N-representability conditions along a potential curve: starting from the out-of-plane π electrons of the radical N#C[As]C#N

We compare three geometries.
A. The radical C₂AsN₂ (SMILES N#C[As]C#N, with its heavy atoms numbered from the left). Bond lengths in Å: N1–C2, C4–N5 1.15.
B. The radical C₂AsN₂, with its C2–As and As–C4 bonds stretched from 1.86 to 2.65 Å. Bond lengths in Å: N1–C2, C4–N5 1.15.
C. The radical C₂AsN₂, with its C2–As and As–C4 bonds stretched from 1.86 to 3.95 Å. Bond lengths in Å: N1–C2, C4–N5 1.15.

We keep 5 electrons in 5 localized ROHF/def2-SVP orbitals of the doublet, and freeze the other 54. Filled in the mean field: 1 = π(N1–C2), 2 = π(C4–N5). Half filled: 3 = p(As). Empty: 4 = π*(N1–C2), 5 = π*(C4–N5).

H = Σ h_pq E_pq + ½ Σ (pq|rs)(E_pq E_rs − δ_qr E_ps), where E_pq = a_p†a_q + b_p†b_q, and a and b annihilate up and down electrons. Our bounds are for this finite model, defined by these rounded integrals, with h_pq = h_qp, (pq|rs) = (qp|rs) = (rs|pq) and all others zero. Repulsion integrals under 6 were replaced by their mean field. All energies are in millihartree. H leaves out the nuclear repulsion and the frozen electrons' energy, which change with the geometry, so only the gaps can be compared between geometries. Each integral is given at A/B/C.
h11 = −1542/−1380/−1248, h22 = −1542/−1380/−1248, h33 = −1247/−1113/−997, h44 = −1127/−986/−845, h55 = −1127/−986/−845, h12 = −12/−1/0, h13 = −5/9/−1, h14 = 47/6/−30, h23 = −5/9/−1, h25 = −47/−6/30, h34 = 47/20/1, h35 = −47/−20/−1, h45 = −17/−1/0
(11|11) = 509/527/532, (11|22) = 149/110/79, (11|33) = 222/158/113, (11|44) = 514/526/526, (11|55) = 152/113/81, (22|22) = 509/527/532, (22|33) = 222/158/113, (22|44) = 152/113/81, (22|55) = 514/526/526, (33|33) = 362/409/419, (33|44) = 232/167/119, (33|55) = 232/167/119, (44|44) = 547/557/555, (44|55) = 156/116/83, (55|55) = 547/557/555
(13|13) = 22/0/0, (14|14) = 145/152/151, (23|23) = 22/0/0, (25|25) = 145/152/151, (34|34) = 21/0/0, (35|35) = 21/0/0
(11|13) = −53/−22/0, (11|14) = 16/38/44, (11|23) = 14/0/0, (11|25) = 16/10/0, (11|34) = −53/−14/0, (11|35) = −13/0/0, (22|13) = 14/0/0, (22|14) = −16/−10/0, (22|23) = −53/−22/0, (22|25) = −16/−38/−44, (22|34) = 13/0/0, (22|35) = 53/14/0, (33|13) = 30/13/0, (33|14) = −24/−24/−14, (33|23) = 30/13/0, (33|25) = 24/24/14, (33|34) = 30/12/0, (33|35) = −30/−12/0, (44|13) = −50/−20/0, (44|14) = 12/21/17, (44|23) = 15/0/0, (44|25) = 17/11/0, (44|34) = −55/−14/0, (44|35) = −15/0/0, (55|13) = 15/0/0, (55|14) = −17/−11/0, (55|23) = −50/−20/0, (55|25) = −12/−21/−17, (55|34) = 15/0/0, (55|35) = 55/14/0
(13|14) = −32/−8/0, (13|34) = 18/0/0, (14|34) = −28/−9/0, (23|25) = 32/8/0, (23|35) = −18/0/0, (25|35) = −28/−9/0

We want one set of conditions that bounds the energy E of the lowest doublet well at all three geometries. Which are needed where? The variational 2-RDM (two-electron reduced density matrix) lower bound, or bootstrap, is a semidefinite program. Its unknowns are the one- and two-body moments (expectation values), and it minimizes ⟨H⟩ under conditions that the true state meets. The moments that it finds, the minimizer, need not be those of any state. They can be taken real, and averaged over spin rotations. For an open shell, averaging over rotations makes the program smaller but the bound weaker. We start with the sum rules ⟨N⟩ = 5, ⟨E_pq N⟩ = 5⟨E_pq⟩ and ⟨S²⟩ = ¾, and with ⟨O†O⟩ ≥ 0 for every O that removes two electrons (the P condition), adds two (Q) or moves one (G). At each step we try further conditions, going on to larger ones, up to a limit, if none gains much. We shortlist them by their results, and from that list keep the cheapest that lowers the largest gap at least two thirds as much as the best.

For orbital 1, say, α1 = a1†a1, β1 = b1†b1, α1′ = 1 − α1, n1 = E11, m1 = 2 − n1, q1 = n1 − 1, S1 is its spin, and z1, s1 and d1 project on zero, single and double occupation. Numbers are computed in floating point unless they are called proved. Proved bounds are rounded outwards. Unproved energies and gains can be off by 1 in their last digit, as we round them so that they add up. Working uses the printed numbers, an expectation value given without working uses the unrounded moments, and a 0 may be a small number rounded.

The upper bounds come from trial states. Their main configurations are given as the number of electrons in each orbital, with their weights rounded down.
At A, the lowest doublet eigenvector is at −5012.153, with 22100 93.4%, 02120 2.4%, 20102 2.4%, 12110 0.39%, 21101 0.39%, 02210 0.25%.
At B, the lowest doublet eigenvector is at −4560.552, with 22100 94.0%, 02120 2.8%, 20102 2.8%, 00122 0.08%, 02210 0.02%, 20201 0.02%.
At C, the lowest doublet eigenvector is at −4209.269, with 22100 94.2%, 02120 2.8%, 20102 2.8%, 00122 0.08%.

Step 1. P, Q and G leave gaps of 1.267, 0.205 and 0.004.

We look at A. We show a few of the moments, rounded, in units of 10⁻⁴. We mostly pick ones that differ a lot from the trial state's, or that a test below depends on.
moment | meaning | trial state | minimizer
s3 | p(As) singly occupied | 9921 | 9834
z1 | π(N1–C2) empty | 279 | 294
m1n4 | holes in π(N1–C2) times electrons in π*(N1–C2) | 1131 | 1188
S1·S2 | spin correlation of π(N1–C2) and π(C4–N5) | 0 | 32
S3·S4 | spin correlation of p(As) and π*(N1–C2) | −19 | −44
E41² | a pair from π(N1–C2) to π*(N1–C2) | −3130 | −3202
E52² | a pair from π(C4–N5) to π*(C4–N5) | −3130 | −3202
Against the trial state, the minimizer changes the terms of H that move no electrons by +3.17. Among the others, it saves most on moving a pair from π(N1–C2) to π*(N1–C2) (−1.04), then a pair from π(C4–N5) to π*(C4–N5) (−1.04), then an electron from p(As) to π*(N1–C2) (−0.74).

To find the numbered tests, we scan thousands of simple inequalities at the minimizer, and pick a few that it breaks, favouring short ones with a large estimated gain.

(1) The spin of π(C4–N5) can couple to π(N1–C2) only while that holds one electron, and S1·S2 is −¾ in a singlet and ¼ in a triplet. So S1·S2 ≤ ¼ s1.
⟨¼ s1 − S1·S2⟩ = ¼(63) − 32 = −16.25, which is impossible. The trial state gives 13.9. Mixing in 16.25/30.15 ≈ 54% of the trial state would repair it, so alone it can close at most that much of the gap.

(2) An odd number of electrons in π(N1–C2), p(As) and π*(N1–C2) leaves a net spin. With Y = m1 − q3 − n4 and T = S1 + S3 + S4, Y + 2Tz is odd, so its square is at least 1, and averaging over rotations gives 3Y² + 4T² ≥ 3.
⟨Y²⟩ = ⟨1 + m1 + n4 + 2 z1 − s3 + 2 d4 − 2 m1q3 − 2 m1n4 + 2 q3n4⟩ = 10000 + 650 + 619 + 2(294) − 9834 + 2(286) − 2(54) − 2(1188) + 2(−29) = 53
⟨T²⟩ = ⟨¾ s1 + ¾ s3 + ¾ s4 + 2 S1·S3 + 2 S1·S4 + 2 S3·S4⟩ = ¾(63) + ¾(9834) + ¾(47) + 2(−11) + 2(10) + 2(−44) = 7368
⟨3Y² + 4T² − 3⟩ = 3(53) + 4(7368) − 30000 = −369, which is impossible. The trial state gives 4.2.

We look at B. The unit is now 10⁻⁵.
moment | meaning | trial state | minimizer
m1n5 | holes in π(N1–C2) times electrons in π*(C4–N5) | 357 | 1946
m2q3 | holes in π(C4–N5) times excess electrons in p(As) | 37 | −187
n4n5 | electrons in π*(N1–C2) times electrons in π*(C4–N5) | 356 | 2246
E32² | a pair from π(C4–N5) to p(As) | −5 | −55
E41² | a pair from π(N1–C2) to π*(N1–C2) | −33874 | −34002
Against the trial state, the minimizer changes the terms of H that move no electrons by +0.559. Among the others, it saves most on moving a pair from π(N1–C2) to π*(N1–C2) (−0.195), then a pair from π(C4–N5) to π*(C4–N5) (−0.195), then an electron from π(N1–C2) to p(As) (−0.121).

(3) An orbital that is empty or doubly occupied acts as a spin ½ (Anderson's pseudospin), which adding a pair flips. W = ¼[(n2 − 1)(n3 − 1) − (E23² + E32²)] is a product of the pseudospins of π(C4–N5) and p(As). It is ¼ or −¾ if neither is singly occupied, and otherwise 0. So W ≤ ¼(1 − s3).
⟨¼(1 − s3) − W⟩ = ⟨¼ − ¼ q3 − ¼ s3 + ¼ m2q3 + ½ E32²⟩ = 25000 − ¼(54) − ¼(99774) + ¼(−187) + ½(−55) ≈ −31, which is impossible. The trial state gives 20.7. So alone it can close at most 31/51.7 ≈ 60% of the gap.

Erdahl's T1 condition is ⟨O†O + OO†⟩ ≥ 0 for any sum O of products of three annihilators. The three-body terms cancel. T2 is like T1, but for products of a creator followed by two annihilators. T2′ extends T2 by letting each of its two squares add its own single annihilators, on any of the same orbitals, to O. Braces limit O to some orbitals. Three sets in braces give the orbitals for each of O's three factors. Doublet or quartet limits O to that spin. We can ask that a few orbitals have a positive reduced density matrix, with only the electron numbers and spins that the other orbitals can complete. Its higher moments are new unknowns, shared with any other condition on those orbitals.
A condition's cost is its number of Lagrange multipliers: one for an equation or inequality, and r(r + 1)/2 for each spin block with r rows, which makes 1000 for P, Q and G. Its gain is the rise in the bound when we add it and solve again.
To search for good orbitals for a type of condition, we estimate the gains of many choices at one geometry, solve with up to three of the most promising, and list the best at that geometry. Other candidates may just take the orbitals of a numbered test. In all we solve with 18 conditions, and list 10.
condition | cost | gain at A | gain at B | gain at C | largest gap
(1) alone | 1 | 0.007 | 0.000 | 0.000 | 1.260
(2) alone | 1 | 0.013 | 0.000 | 0.000 | 1.254
(3) alone | 1 | 0.000 | 0.002 | 0.002 | 1.267
(2) for every choice of orbitals | 10 | 0.137 | 0.023 | 0.003 | 1.130
density matrix of {1,2} | 15 | 0.009 | 0.000 | 0.000 | 1.258
(3) for every choice of orbitals | 20 | 0.000 | 0.003 | 0.003 | 1.267
quartet T2 on {2,3,5} | 45 | 0.102 | 0.010 | 0.000 | 1.165
density matrix of {2,3,5} | 103 | 0.622 | 0.149 | 0.002 | 0.645
T2′ on {4}†{3,4}{1,3,5} | 205 | 0.155 | 0.072 | 0.000 | 1.112
T1 on {1,2,3,4} | 220 | 0.648 | 0.177 | 0.004 | 0.619
We keep the density matrix of {2,3,5}, and the gaps become 0.645, 0.056 and 0.002.

Step 2. The largest gap is at A. The unit is now 10⁻⁴.
moment | meaning | trial state | minimizer
d4 | π*(N1–C2) doubly occupied | 266 | 287
n4n5 | electrons in π*(N1–C2) times electrons in π*(C4–N5) | 36 | 185
S1·S5 | spin correlation of π(N1–C2) and π*(C4–N5) | 0 | 20
S3·S4 | spin correlation of p(As) and π*(N1–C2) | −19 | −74
E43 | an electron from p(As) to π*(N1–C2) | −135 | −195

(4) This tests the amplitude for moving an electron from π(N1–C2) to π*(C4–N5) with the T2′ operators u = E51a4, v = E54a1 and w = q3a4, writing (u,v) for ⟨u†v + vu†⟩.
(u,u) = ⟨n4 − ½ m1n4 + ½ m1n5 − ½ n4n5 − 2 S1·S5⟩ = 613 − ½(1175) + ½(187) − ½(185) − 2(20) = −13.5, which is already impossible
(v,v) = ⟨n4 − ½ m1n4 + ½ m1n5 − ½ n4n5 − 2 S4·S5⟩ = 613 − ½(1175) + ½(187) − ½(185) − 2(20) = −13.5, which is already impossible
(w,w) = ⟨1 − s3⟩ = 10000 − 9904 = 96
(u,v) = ⟨−½ n4 + ¼ m1n4 − ¼ m1n5 + ¼ n4n5 − S1·S4 + S1·S5 + S4·S5⟩ = −½(613) + ¼(1175) − ¼(187) + ¼(185) − 10 + 20 + 20 = 16.75
(u,w) = ⟨E51q3⟩ = −45
(v,w) = ⟨−½ E51q3⟩ = −½(−45) = 22.5
For O = 2u − v + w, (O,O) = 4(−13.5) + (−13.5) + 96 − 4(16.75) + 4(−45) − 2(22.5) = −263.5, which is impossible. The trial state gives 349.

(5) An odd number of electrons in p(As) leaves a net spin. With Y = q3 and T = S3 + 2 S4, Y + 2Tz is odd, so 3Y² + 4T² ≥ 3.
⟨Y²⟩ = ⟨1 − s3⟩ = 10000 − 9904 = 96
⟨T²⟩ = ⟨¾ s3 + 3 s4 + 4 S3·S4⟩ = ¾(9904) + 3(39) + 4(−74) = 7249
⟨3Y² + 4T² − 3⟩ = 3(96) + 4(7249) − 30000 = −716, which is impossible. The trial state gives 502. So alone it can close at most 716/1218 ≈ 59% of the gap.

We solve with 13 conditions, and list 6.
condition | cost | gain at A | gain at B | gain at C | largest gap
(5) alone | 1 | 0.017 | 0.000 | 0.000 | 0.628
T1 on {1,3}{1,4}{1,4} | 22 | 0.333 | 0.010 | 0.000 | 0.312
density matrix of {1,3,4} | 103 | 0.410 | 0.051 | 0.002 | 0.235
T2′ on {3,5}†{4}{1,3} | 146 | 0.016 | 0.004 | 0.000 | 0.629
T2′ on {1,3,4}†{4}{1,3} | 192 | 0.214 | 0.021 | 0.001 | 0.431
T1 on {1,3,4,5} | 220 | 0.447 | 0.048 | 0.002 | 0.198
We keep T1 on {1,3}{1,4}{1,4}, and the gaps become 0.312, 0.046 and 0.002.

Step 3. The largest gap is at A.
moment | meaning | trial state | minimizer
m1n5 | holes in π(N1–C2) times electrons in π*(C4–N5) | 37 | 267
n4n5 | electrons in π*(N1–C2) times electrons in π*(C4–N5) | 36 | 266
E41² | a pair from π(N1–C2) to π*(N1–C2) | −3130 | −3145
E43m2 | an electron from p(As) to π*(N1–C2), times holes in π(C4–N5) | −7 | −148
E53E45 | electrons from p(As) to π*(C4–N5) and from π*(C4–N5) to π*(N1–C2) | 7 | 136

(6) This tests the amplitude for moving an electron from p(As) to π*(N1–C2) with the T2 operators u = b4†b2a5, v = b3†b2a5 and w = b4†b2a4.
(u,u) = ⟨β2β4′α5 + β2′β4α5′⟩ = ⟨½ n5 + ¼ m2n4 − ¼ m2n5 − ¼ n4n5 − ⅓ S2·S4 − ⅓ S2·S5 + ⅓ S4·S5⟩ = 2
(v,v) = ⟨β2β3′α5 + β2′β3α5′⟩ = ⟨¼ m2 + ¼ n5 + ¼ m2q3 − ¼ m2n5 − ¼ q3n5 − ⅓ S2·S3 − ⅓ S2·S5 + ⅓ S3·S5⟩ = 29
(w,w) = ⟨β2α4β4′ + β2′α4′β4⟩ = ⟨½ n4 − d4 − ⅔ S2·S4⟩ = 25
(u,v) = ⟨b4†b3β2′ − b4†b3α5⟩ = ⟨⅙ E43m2 − ⅓ E43n5 + ⅙ E42E23 − ⅙ E53E45⟩ = −19
(u,w) = ⟨a5†a4 − a5†a4β2′ − a5†a4β4⟩ = ⟨½ E54 − ½ n4E54 − ⅓ E54m2 + ⅙ E52E24⟩ = 14
(v,w) = ⟨−a5†b4†b3a4⟩ = ⟨−⅙ E53n4 − ⅓ E43E54⟩ = 21
For O = 2u + v − w, (O,O) = 4(2) + 29 + 25 + 4(−19) − 4(14) − 2(21) = −112, which is impossible. The trial state gives 109. So alone it can close at most 112/221 ≈ 51% of the gap.

(7) This tests the amplitude for moving an electron from p(As) to π*(N1–C2) with the T2 operators u = E42a5, v = E32a5 and w = E35a2.
(u,u) = ⟨n5 + ½ m2n4 − ½ m2n5 − ½ n4n5 − 2 S2·S4⟩ = 0
(v,v) = ⟨½ m2 + ½ n5 + ½ m2q3 − ½ m2n5 − ½ q3n5 − 2 S2·S3⟩ = 111
(w,w) = ⟨½ m2 + ½ n5 + ½ m2q3 − ½ m2n5 − ½ q3n5 − 2 S3·S5⟩ = 105
(u,v) = ⟨−½ E43n5 + E42E23⟩ = −31
(u,w) = ⟨−½ E42E23 − ½ E53E45⟩ = −19
(v,w) = ⟨−¼ m2 − ¼ n5 − ¼ m2q3 + ¼ m2n5 + ¼ q3n5 + S2·S3 − S2·S5 + S3·S5⟩ = −87
For O = 2u + v + w, (O,O) = 4(0) + 111 + 105 + 4(−31) + 4(−19) + 2(−87) = −158, which is impossible. The trial state gives 171.

We solve with 26 conditions, and list 10. From a long list like this one we also drop some at random, but never the best of all at that geometry.
condition | cost | gain at A | gain at B | gain at C | largest gap
(6) alone | 1 | 0.005 | 0.005 | 0.000 | 0.307
(6) with any coefficients | 6 | 0.005 | 0.012 | 0.001 | 0.307
T2 on {3,4}†{2}{5} | 13 | 0.003 | 0.018 | 0.002 | 0.309
T2 on {2,3,4,5}†{2}{5} | 46 | 0.004 | 0.019 | 0.002 | 0.308
T1 on {3}{1,3}{2,4,5} | 51 | 0.051 | 0.036 | 0.002 | 0.261
density matrix of {1,3,4} | 103 | 0.077 | 0.041 | 0.002 | 0.235
(7) for every choice of orbitals | 120 | 0.002 | 0.012 | 0.001 | 0.310
T1 on {1,3,4,5} | 220 | 0.114 | 0.038 | 0.002 | 0.198
T1 on {1,2,3}{1,2,4}{1,3,5} | 520 | 0.171 | 0.044 | 0.002 | 0.141
T2 on {3,4}†{2,3,5}{2,3,4,5} | 543 | 0.019 | 0.023 | 0.002 | 0.293
We keep T1 on {1,3,4,5}, and the gaps become 0.198, 0.008 and 0.000.

Step 4. The largest gap is at A. The unit is now 10⁻⁵.
moment | meaning | trial state | minimizer
m1n5 | holes in π(N1–C2) times electrons in π*(C4–N5) | 368 | 1421
n4n5 | electrons in π*(N1–C2) times electrons in π*(C4–N5) | 358 | 1408
E21 | an electron from π(N1–C2) to π(C4–N5) | 159 | 564
E41² | a pair from π(N1–C2) to π*(N1–C2) | −31299 | −31401
E31E12 | electrons from π(N1–C2) to p(As) and from π(C4–N5) to π(N1–C2) | 80 | 763

(8) This tests the amplitude for moving an electron from π(N1–C2) to π(C4–N5) with the T2 operators u = b1†a1a2, v = b1†a1a3 and w = b2†a1a2.
(u,u) = ⟨α1β1′α2 + α1′β1α2′⟩ = ⟨½ m1 − z1 + ⅔ S1·S2⟩ = ½(6195) − 2818 + ⅔(−113) ≈ 204
(v,v) = ⟨α1β1′α3 + α1′β1α3′⟩ = ⟨½ m1 − z1 + ⅔ S1·S3⟩ = ½(6195) − 2818 + ⅔(−233) ≈ 124
(w,w) = ⟨α1α2β2′ + α1′α2′β2⟩ = ⟨½ m2 − z2 + ⅔ S1·S2⟩ = ½(6202) − 2814 + ⅔(−113) ≈ 212
(u,v) = ⟨−a3†a2α1′ + a3†a2β1′⟩ = ⟨⅙ E32m1 − ⅓ E31E12⟩ = ⅙(525) − ⅓(763) ≈ −167
(u,w) = ⟨−b2†b1 + b2†b1α1′ + b2†b1α2′⟩ = ⟨−½ E21 + ½ m2E21 + ½ E21m1⟩ = −½(564) + ½(6) + ½(14) = −272
(v,w) = ⟨−a3†b2†b1a2⟩ = ⟨⅙ E31m2 − ⅓ E32E21⟩ = ⅙(472) − ⅓(594) ≈ −119
For O = u + v + w, (O,O) = 204 + 124 + 212 + 2(−167) + 2(−272) + 2(−119) = −576, which is impossible. The trial state gives 633.

We solve with 18 conditions, and list 8.
condition | cost | gain at A | gain at B | gain at C | largest gap
T2 on {1,2}†{1}{2,3} | 46 | 0.002 | 0.000 | 0.000 | 0.196
density matrix of {1,2,3} | 103 | 0.024 | 0.004 | 0.000 | 0.174
T1 on {1,2,3,4} | 220 | 0.043 | 0.004 | 0.000 | 0.155
quartet T2 on {1,2,3,4} | 300 | 0.042 | 0.002 | 0.000 | 0.156
T2′ on {1,2}†{1,4}{2,3,4} | 520 | 0.004 | 0.002 | 0.000 | 0.194
all of T1 | 875 | 0.132 | 0.006 | 0.000 | 0.066
T2′ on {1,3,4}†{1,4}{1,3,4,5} | 1110 | 0.041 | 0.001 | 0.000 | 0.157
quartet T2 | 1275 | 0.099 | 0.003 | 0.000 | 0.099
We keep all of T1, and the gaps become 0.066, 0.002 and 0.000.

The non-parallelity error, the largest gap less the smallest, has gone from 1.263 to 0.066. For comparison, P, Q and G would leave 0.073, 0.002 and 0.000 with all of T1 at a cost of 875, or 0.013, 0.000 and 0.000 with all of T2′ at a cost of 10455.

For the member of the multiplet with Sz = S, which S₊ annihilates, instead of the average over rotations, P, Q and G alone would cost 2795 and leave an energy gap of 0.102 at A, 0.002 at B and 0.000 at C.

For the conditions that we kept, the Lagrange multipliers write H as a constant plus terms with nonnegative expectation values (a sum-of-squares certificate, too long to print). Rounding them and the trial states, checking in exact arithmetic and rounding the result outwards proves −5012.219 ≤ E(A) ≤ −5012.153, −4560.554 ≤ E(B) ≤ −4560.551 and −4209.270 ≤ E(C) ≤ −4209.269.
Evaluating the certificate in the trial state shows where the remaining gap at A is, rounded so as to add up: 0.005 in P, 0.008 in Q, 0.019 in G, 0.005 in the density matrix of {2,3,5} and 0.029 in all of T1. The other conditions have under 0.001 each.